A two-dimensional donor in a magnetic field and a parabolic dot: moment bounds

In effective atomic units H = ½(p + A)² + (9/32)r² − 1/r in the continuum plane, with A_φ = r and no spin. Enclose E, the lowest level that goes as e^(imφ) with m = −2.

Bounds are rounded outwards (lower ones down, upper ones up). Gaps and percentages come from the printed numbers.

The radial potential is 2/r² − 1/r − 2 + 0.78125r². Without the charge, the lowest radial function is g = r² exp(−0.625r²), at 1.75. Write E = 1.75 − b. Then b > 0, and dropping the r² term gives b ≤ 3.83.

The true radial function ψ is positive, so μⱼ = ∫rʲgψ dr are moments of a positive measure. Testing the equation against rʲg gives (b + 1.25j)μⱼ₊₁ = μⱼ + ½j(j + 4)μⱼ₋₁. From μ₀ = 1,
  μ₁ = 1/b
  μ₂ = (μ₁ + (5/2)μ₀)/(b + 1.25) = (4 + 10b)/[b(5 + 4b)]
  μ₃ = (μ₂ + 6μ₁)/(b + 2.5) = (68 + 68b)/[b(5 + 4b)(5 + 2b)]
  μ₄ = (μ₃ + (21/2)μ₂)/(b + 3.75) = (1112 + 2708b + 840b²)/[b(5 + 4b)(5 + 2b)(15 + 4b)]
  μ₅ = (μ₄ + 16μ₃)/(b + 5) = (17432 + 23380b + 5192b²)/[b(5 + 4b)(5 + 2b)(15 + 4b)(5 + b)]
  μ₆ = (μ₅ + (45/2)μ₄)/(b + 6.25) = (570128 + 1412200b + 642488b² + 75600b³)/[b(5 + 4b)(5 + 2b)(15 + 4b)(5 + b)(25 + 4b)]

So every Hankel determinant of the moments is positive. Each is cleared of positive factors here, and solved within the interval left so far.
  μ₀μ₂ − μ₁²: −1 + 2b² > 0, so b ≥ 0.70710.
  μ₁μ₃ − μ₂²: 65 + 45b − 97b² − 50b³ > 0, so b ≤ 0.86067.
  3×3, from μ₀ to μ₄: 10250 − 11125b − 76100b² − 21300b³ + 92880b⁴ + 69744b⁵ + 12800b⁶ > 0, so b ≥ 0.76273.
  3×3, from μ₁ to μ₅: 3654250 + 10689125b + 6687600b² − 10611550b³ − 19828440b⁴ − 12202392b⁵ − 3199280b⁶ − 300800b⁷ > 0, so b ≤ 0.77028.

To illustrate, take b a little off the final result. At b = 0.76, μ₁ to μ₄ are 1.31579, 1.89840, 3.00403 and 5.08587, and the matrix from μ₀ has pivots 1.00, 0.167 and −0.051. At b = 0.78, μ₁ to μ₅ are 1.28205, 1.86308, 2.91323, 4.96149 and 8.92269, and the matrix from μ₁ has pivots 1.28, 0.206 and −0.27. So both are excluded.

Exact root isolation continues this, with abs(b) taken at the last upper bound:
last moment | degree in b | b ≥ | b ≤ | gap/abs(b) | seconds
μ₂ | 2 | 0.7 | 3.9 | 4.2 | <0.001
μ₃ | 3 | 0.70 | 0.87 | 0.22 | 0.001
μ₄ | 6 | 0.762 | 0.861 | 0.13 | 0.002
μ₅ | 7 | 0.7627 | 0.7703 | 0.0099 | 0.003
μ₆ | 12 | 0.7664 | 0.7703 | 0.0051 | 0.007
μ₇ | 14 | 0.76640 | 0.76686 | 6.0e-4 | 0.006
μ₈ | 20 | 0.76664 | 0.76686 | 2.9e-4 | 0.01
μ₉ | 22 | 0.766649 | 0.766678 | 3.8e-5 | 0.02
μ₁₀ | 30 | 0.766665 | 0.766678 | 1.7e-5 | 0.04
μ₁₁ | 33 | 0.7666654 | 0.7666674 | 2.6e-6 | 0.05
μ₁₂ | 42 | 0.76666660 | 0.76666739 | 1.0e-6 | 0.1
μ₁₃ | 45 | 0.76666660 | 0.76666674 | 1.8e-7 | 0.2
So 0.98333326 ≤ E ≤ 0.98333340. First-order theory gives b ≈ √1.25·Γ(5/2)/Γ(3) ≈ 0.7431, which understates the binding by 3.1%.